Three different atoms in a one-dimensional trap

Atoms A, B and C of masses 6, 4 and 1 move on a continuous line, each in a harmonic trap with ħ = ω = 1. Pairs repel by gδ(x − x′), with g(AB) = 10, g(AC) = 3 and g(BC) = 0.5. E is the second level of odd parity of the internal motion, without the centre of mass's ½.

Bounds are rounded outwards (lower ones down, upper ones up). Gaps come from the printed numbers.

In mass-scaled coordinates this is a plane oscillator, where a pair of reduced mass μ makes a δ line of strength γ = g√μ: 10√(12/5) = 15.492 for AB, 3√(6/7) = 2.7775 for AC and 0.5√(4/5) = 0.44721 for BC. Each ordering fills a wedge of angle φ, with cos²φ = (12/5) × (6/7)/6² = 2/35 (76.17°) for BAC, cos²φ = (12/5) × (4/5)/4² = 3/25 (69.73°) for ABC and cos²φ = (6/7) × (4/5)/1² = 24/35 (34.10°) for ACB. Free levels are 2, 2, 4, 4, 4, 4, 6, 6, …, and hard cores on all three pairs give 1 + 180°/69.73° in ABC, so 2 ≤ E ≤ 3.582.

In the free states with (1, 0) and (0, 1) quanta along and across AB, √π V = 15.492 × [[1, 0], [0, 0]] + 2.7775 × [[2/35, 0.2321], [0.2321, 33/35]] + 0.44721 × [[3/25, −0.3250], [−0.3250, 22/25]] ≈ [[15.704, 0.499], [0.499, 3.012]], with eigenvalues 2.992 and 15.724, so first order estimates 2 + 15.724/√π = 10.871, beyond even the hard-core value.

Weinstein weakens each line by letting it act on only n Hermite modes. With G their free resolvent, each negative eigenvalue of 1/γ + G(ε) is a level lifted above ε. Take ε = 3.1 and the mode x exp(−x²/2), which leaves 1.6 for the motion across. On one line G = Γ(−0.55)/2Γ(−0.05) = 0.08673. Between lines whose directions differ by θ, √π G = Σⱼ C(2j, j) 4⁻ʲ cos²ʲ⁻¹θ (cos²θ − 2j sin²θ)/(2j + 2 − ε):
AB and AC, θ = 76.17°: √(2/35) × [−1/1.1 − (32/35)/0.9 − (39/490)/2.9 − (1/175)/4.9 − 0.000382/6.9 + …], so the whole series gives G = −0.26348
AB and BC, θ = 69.73°: √(3/25) × [−1/1.1 − (41/50)/0.9 − (153/1000)/2.9 − 0.0232/4.9 − 0.00327/6.9 + …], so G = −0.36708
AC and BC, θ = 180° − 34.10°: −√(24/35) × [−1/1.1 + (1/35)/0.9 − (36/245)/2.9 − (216/1225)/4.9 − 0.161/6.9 + …], so G = 0.48133.
On AB, AC and BC, 1/γ + G = [[0.06455 + 0.08673, −0.26348, −0.36708], [−0.26348, 0.36004 + 0.08673, 0.48133], [−0.36708, 0.48133, 2.23607 + 0.08673]], with eigenvalues −0.0062, 0.413 and 2.51. Of two free levels under 3.1, one can stay, so E ≥ 3.1. At 3.15, [[0.194, −0.266, −0.370], [−0.266, 0.490, 0.463], [−0.370, 0.463, 2.366]] lifts zero of two, too few.

Rayleigh–Ritz with polynomials in each wedge's polar coordinates gives upper bounds. Gaps are relative to the shift from 2, about 1.13.
n | trial functions | lower | upper | gap | time
1 | hard cores | 3.10 | 3.59 | 43% | 0.13 s
2 | 18 | 3.124 | 3.135 | 0.97% | 0.15 s
4 | 60 | 3.12559 | 3.12583 | 0.021% | 0.18 s
8 | 126 | 3.125775 | 3.125809 | 0.0030% | 0.28 s
16 | 270 | 3.1258027 | 3.1258080 | 0.00047% | 0.57 s
32 | 432 | 3.12580701 | 3.12580790 | 7.9×10⁻⁵% | 1.6 s
So 3.12580701 ≤ E ≤ 3.12580790. Eight modes give 2.831 without AB (whose trial ⟨V⟩ is 0.067), 3.004 without AC (whose trial ⟨V⟩ is 0.106) and 3.120 without BC (whose trial ⟨V⟩ is 0.007).

The same methods enclose the other low levels of this symmetry.
level | free | bounds (lower at n = 8) | all cores hard
lowest | 2 | [2.779113, 2.779144] | 1 + 180°/76.17° ≈ 3.363 in BAC
third | 4 | [4.401815, 4.401825] | 3 + 180°/76.17° ≈ 5.363 in BAC
fourth | 4 | [4.738974, 4.739066] | 3 + 180°/69.73° ≈ 5.581 in ABC
fifth | 4 | [5.08953, 5.08966] | 1 + 360°/76.17° ≈ 5.726 in BAC
sixth | 4 | [5.354689, 5.354692] | 1 + 360°/69.73° ≈ 6.163 in ABC

Scaling all couplings:
g(AB), g(AC), g(BC) | lower at n = 16 | upper
1, 0.3, 0.05 | 2.5338826 | 2.5338830
5, 1.5, 0.25 | 2.9833845 | 2.9833875
20, 6, 1 | 3.2295002 | 3.2295077
100, 30, 5 | 3.415731 | 3.415745